The ⁶I terms of g¹¹ with Coulomb repulsion in a trap: a test of Hund's first rule by pair counting

Eleven electrons occupy the 18 states of one l = 4 shell, without spin–orbit coupling. With n_λ the number of pairs of orbital angular momentum λ,
H = 100 n₀ + 37 n₁ + 25 n₂ − 2 n₃ − 5 n₄ − 21 n₅ − 14 n₆ − 21 n₇ + 26 n₈,
scaled and rounded from Coulomb repulsion between nodeless oscillator orbitals, less its monopole part. Bound E, the lowest of the seven ⁶I terms, and compare it with the term that Hund's rules pick.

Bounds are rounded outwards (lower ones down, upper ones up), and the certificate's collected terms down. Gaps and percentages come from the printed numbers.

Hund's term ⁸K occurs once and contains the determinant with m = 4, …, −4 up and m = 4, 3 down. That has n₀ = 2/9, n₁ = 11/3, n₂ = 10/9, n₃ = 77/9, n₄ = 2, n₅ = 121/9, n₆ = 26/9, n₇ = 58/3 and n₈ = 34/9, so E(⁸K) = −472.

Minimizing ⟨H⟩ over mean n_λ ≥ 0, under conditions that every state obeys, bounds E from below. Of the 55 pairs, spin 5/2 makes Y = n₁ + n₃ + n₅ + n₇ = S(S + 1)/2 + 3·11·9/8 = 83/2 triplets. L = 6 fixes X = 2 n₁ + 6 n₂ + 12 n₃ + 20 n₄ + 30 n₅ + 42 n₆ + 56 n₇ + 72 n₈ at 42 + 11·9·20 = 2022. So E ≥ −1060.5, at n₅ = 869/26, n₆ = 27/2 and n₇ = 105/13. The squares of the charge and spin multipoles of rank k ≤ 8 can't be negative: G_k = 11 + 2 Σ R_k n_λ ≥ 0 and G′_k = 33 + 2 (Σ_(λ odd) − 3 Σ_(λ even)) R_k n_λ ≥ 0, with the 6j symbol R_k = 9(−1)^λ{4 4 λ; 4 4 k}. The seven holes form pairs too. In a channel of w = 2λ + 1 (singlet) or 3(2λ + 1) (triplet) states, reordering the operators counts h_λ = n_λ + w(1 − 2·11/18) ≥ 0 of them, so n₀ ≥ 2/9, n₁ ≥ 2, n₂ ≥ 10/9, n₃ ≥ 14/3, n₄ ≥ 2, n₅ ≥ 22/3, n₆ ≥ 26/9, n₇ ≥ 10 and n₈ ≥ 34/9. With v particles unpaired (the seniority), the quasi-spin Casimir gives n₀ = (11 − v)(9 − v)/36. The levels divide into 2 with v = 5 and 5 with v = 7, so n₀ ≤ 2/3.

Each step imposes the violated condition that raises the bound most. Only the closest runners-up are named, and bounds come from the unrounded minima.
1. G₂ = 11 + (1540 n₀ + 1309 n₁ + 883 n₂ + 334 n₃ − 230 n₄ − 665 n₅ − 791 n₆ − 392 n₇ + 784 n₈)/770 is −35.8 there. Imposing G₂ ≥ 0 gives E ≥ −652.3, at n₂ ≈ 1.66, n₃ ≈ 12.47, n₄ ≈ 11.84 and n₇ ≈ 29.03. In its place, n₈ ≥ 34/9 would give −909.4, G₆ (which was −12) would give −940.1 and n₁ ≥ 2 would give −944.5.
2. G₄ = 11 + (2002 n₀ + 1001 n₁ − 299 n₂ − 949 n₃ − 467 n₄ + 581 n₅ + 721 n₆ − 784 n₇ + 196 n₈)/1001 is −29.6 there. Imposing G₄ ≥ 0 gives E ≥ −504.6, at n₁ ≈ 0.481, n₂ ≈ 12.00, n₅ ≈ 17.55, n₇ ≈ 23.47 and n₈ ≈ 1.50. In its place, n₈ ≥ 34/9 would give −579.8, n₅ ≥ 22/3 would give −594.8 and G′₇ (which was −11) would give −617.5.
3. G₆ = 11 + (2860 n₀ − 143 n₁ − 1469 n₂ + 442 n₃ + 1030 n₄ − 1205 n₅ + 601 n₆ − 152 n₇ + 16 n₈)/1430 is −18.6 there. Imposing G₆ ≥ 0 gives E ≥ −495.0, at n₂ ≈ 3.12, n₃ ≈ 12.24, n₅ ≈ 14.48, n₆ ≈ 5.10, n₇ ≈ 14.78 and n₈ ≈ 5.28. In its place, n₀ ≥ 2/9 would give −495.1.
4. Imposing n₀ ≥ 2/9 gives E ≥ −485.7, at n₀ = 2/9, n₂ ≈ 3.42, n₃ ≈ 11.64, n₅ ≈ 14.27, n₆ = 4.982, n₇ ≈ 15.60 and n₈ ≈ 4.88. In its place, n₁ ≥ 2 would give −492.7.
5. Imposing n₁ ≥ 2 gives E ≥ −483.4, at n₀ = 2/9, n₁ = 2, n₂ = 4.69, n₃ ≈ 8.24, n₅ ≈ 11.24, n₆ = 6.182, n₇ ≈ 20.02 and n₈ ≈ 2.41. In its place, G₇ (which was −4.5) would give −484.2.
6. Imposing n₈ ≥ 34/9 gives E ≥ −481.3, at n₀ = 2/9, n₁ = 2, n₂ = 217/68, n₃ ≈ 6.50, n₄ = 147/34, n₅ ≈ 14.20, n₆ = 135/68, n₇ ≈ 18.80 and n₈ = 34/9. In its place, n₄ ≥ 2 would give −482.5.
7. Imposing n₆ ≥ 26/9 gives E ≥ −481.0, at n₀ = 2/9, n₁ = 2, n₂ ≈ 2.89, n₃ = 653/88, n₄ ≈ 3.72, n₅ ≈ 13.56, n₆ = 26/9, n₇ ≈ 18.52 and n₈ = 34/9.
Now all 25 hold. For a certificate, subtract the conditions with rounded multipliers, collect terms, and give all 55 pairs the lowest coefficient:
H ≥ H − 19.99 G₂ − 4.79 G₄ − 46.8 h₀ − 4.141 h₁ − 2.612 h₈ − 0.3503 h₆ + 9.508 (Y − 83/2) + 0.02137 (X − 2022)
≥ −680.811 + 3.640 n₀ + 3.636 n₁ + 3.635 n₂ + 3.634 n₃ + 3.633 n₄ + 3.632 n₅ + 3.632 n₆ + 3.633 n₇ + 3.635 n₈
≥ −680.811 + 55·3.632 ≥ −481.1. The unrounded certificate, which isn't printed, proves the stronger −481.0.

The best ⁶I vector in 30 determinants, with n_λ ≈ 0.32, 3.30, 1.73, 7.64, 3.26, 12.49, 4.28, 18.07, 3.91, gives E ≤ −434.1. Its excess of 47.0 over −481.1 comes from the certificate's terms (multiplier times value in the unrounded state), led by 19.99·1.17 for G₂ (50%), 4.79·2.62 for G₄ (27%), 4.141·1.30 for h₁ (11%) and 46.8·0.0996 for h₀ (10%). The linear program (7 ms) leaves a gap of 124% of 37.9, that vector's distance to ⁸K. For O cubic in the fermion operators, O†O + OO† ≥ 0 has no three-body part. These T1 and T2 conditions (0.1 s) raise the bound to −460.5 (gap 70%).
So 11.5 ≤ E − E(⁸K) ≤ 37.9, with the lower bound from the run with T1 and T2, whose own certificate isn't printed. The ⁶I terms obey Hund's first rule, though the linear program alone can't show it.

Lower and upper bounds on the lowest term of each of these types, measured from ⁸K:
term | how many | linear program | + T1, T2 | at most
⁶D | 5 | −8.2 | 19.7 | 54.8
⁶F | 6 | −8.4 | 17.8 | 45.8
⁶G | 7 | −8.5 | 16.0 | 43.4
⁶H | 7 | −8.8 | 14.0 | 34.1
⁶I | 7 | −9.0 | 11.5 | 37.9
⁶K | 6 | −9.3 | 8.9 | 48.0
⁶L | 5 | −9.7 | 8.9 | 40.1
⁶M | 4 | −9.9 | 10.0 | 44.7
⁶N | 3 | −10.1 | 11.3 | 49.4